Exactly solvable pieces for the mixed-spin (1, 5/2) Heisenberg model on the triangle-decorated kagome lattice, J = (−1, 1/2)

Spins 1 (A sites) and 5/2 (B sites) sit on the infinite kagome lattice with an extra site joined to both ends of every bond. Its 2D cell has nine sites (A1 to A3, B1 to B6), and A2(0,1) is A2 shifted by (0,1) cells. Each cell's 18 bonds form two symmetry classes:
class 1, J₁ = −1: A1–A2, A1–A2(0,1), A1–A3, A1–A3(−1,1), A2–A3, A2–A3(−1,0) (original bonds, making a connected net)
class 2, J₂ = 1/2: A1–B1, A1–B3, A1–B4(−1,1), A1–B5, A2–B1(0,−1), A2–B2, A2–B3, A2–B6(−1,0), A3–B2, A3–B4, A3–B5, A3–B6 (making a connected net)
H = Σ J Sᵢ·Sⱼ counts each bond once, with ħ = 1. Bound the ground-state energy per site, e.

Decimal bounds are rounded outwards (lower ones down, upper ones up). Gaps and percentages come from the printed numbers.

Let cₖ be the mean of ⟨S·S⟩ over class k. The classes have 2/3 and 4/3 bonds per site, so e = −(2/3)c₁ + (2/3)c₂. An operator inequality on a small piece, averaged over its symmetry copies, constrains c₁ and c₂ in any state. Minimizing e under such constraints gives a lower bound. A piece's sites are numbered as listed, and a sum of spins shares its letter with its quantum number.

Single bonds allow −2 ≤ c₁ ≤ 1 for spins 1 and 1 and −7/2 ≤ c₂ ≤ 5/2 for spins 1 and 5/2, so e ≥ −3, with the optimum c = (1, −7/2).

Stars.
(a) On the four-arm star {A1, B1, B3, B5, B4(−1,1)}, K = S₂+S₃+S₄+S₅ and T = S₁+K give S₁·K = (1/2)T(T+1) − (1/2)K(K+1) − 1, with minimum −11 at (K, T) = (10, 9) (next −10 at (9, 8), then −9 at (8, 7)). Its four bonds of class 2 give 4c₂ ≥ −11, which the last optimum's −14 violates.
By c₁ ≤ 1 and (a), e = (2/3)(−c₁) + (1/6)(4c₂) ≥ −2/3 − 11/6 = −5/2, now at c = (1, −11/4).

Simplices gain nothing, as c = (1, −11/4) still satisfies both inequalities kept for these pieces: c₁ + 2c₂ ≥ −6, from equal weights on the triangle {A1, A2, B3}; and 3c₁ ≥ −3, from equal weights on the triangle {A1, A2, A3}.

Complete multipartite pieces gain nothing, as c = (1, −11/4) still satisfies the one inequality kept for these pieces: 2c₁ + 2c₂ ≥ −9, from equal weights on the square {A1, A2, A3, B3} (opposite corners first).

Pieces with weighted inner bonds.
(b) On the 5-site piece {A1, B1, B5, A2, B3}, K = S₄+S₅, L = S₂+S₃+K and T = S₁+L give 5S₁·L + 2S₄·S₅ = (5/2)T(T+1) − (5/2)L(L+1) + K(K+1) − 63/4, with minimum −89/2 at (K, L, T) = (3/2, 13/2, 11/2) and (5/2, 15/2, 13/2) (next −85/2 at (7/2, 17/2, 15/2)). Its bonds 1–4 (class 1) and 1–2, 1–3, 1–5, 4–5 (class 2), counted with their weights, give 5c₁ + 17c₂ ≥ −89/2, which the last optimum's −167/4 satisfies.
They gain nothing, as c = (1, −11/4) still satisfies all 55 inequalities kept for these pieces. The others aren't listed here.

Trial states give upper bounds.
Put B1, B2, B3, B4, B5 and B6 down and A1, A2 and A3 up in every cell. Then 0 of 6 and 12 of 12 bonds are antiparallel, so c = (1, −5/2) and e ≤ −7/3 < −2.3333.
On each antiparallel bond, with i up and j down, now apply exp(−2iθ SˣᵢSʸⱼ), and write s = sin θ, u = cos θ. These gates commute, and a partner of spin S shortens a site's mean spin by u^(2S). Summing 2S over a site's partners gives m = 20 (A1, A2, A3) and 4 (B1, B2, B3, B4, B5, B6). With g = uᵐ⁻¹, a gated bond's ⟨S·S⟩ is multiplied by gᵢgⱼ + s(gᵢ + gⱼ), and any other's by u^(2S) for each partner that its ends don't share:
  c₁ = u³⁰
  c₂ = −(5/2)u²² − (5/2)su³ − (5/2)su¹⁹
At s = 0.06, c ≈ (0.9473, −2.6969) and e ≤ −2.4294.

Each row keeps the pieces above it, except in the last column. Gaps run from the exact fractions above to the −2.4294 of the gated state, relative to its magnitude.
pieces added | inequalities kept for these pieces (the strongest for each left side) | e ≥ | gap | e ≥ from these and single bonds
single bonds | 4 | −3.0000 | 23% | −3.0000
stars | 7 | −2.5000 | 2.9% | −2.5000
simplices | 2 | −2.5000 | 2.9% | −3.0000
complete multipartite pieces | 1 | −2.5000 | 2.9% | −3.0000
pieces with weighted inner bonds | 55 | −2.5000 | 2.9% | −2.6079
The last column also rests on:
  for pieces with weighted inner bonds, e = (44/51)(−c₁) + (2/51)(5c₁ + 17c₂) ≥ −44/51 − 89/51 = −133/51
Of the inequalities kept in all rows together, 60 aren't printed above, as no bound in the table needs them.

So −2.5000 ≤ e ≤ −2.4294. The gated state leaves slack 0.0527 in c₁ ≤ 1 and 0.2124 in (a). Multiplied by 2/3 and 1/6, that is 50% and 50% of the gap of 0.0706. With e ≤ −2.4294, single bonds and the lettered inequalities force c₁ ≥ 0.894; −2.750 ≤ c₂ ≤ −2.644. Separable pairs have c₂ ≥ −5/2, so there are entangled bonds in class 2.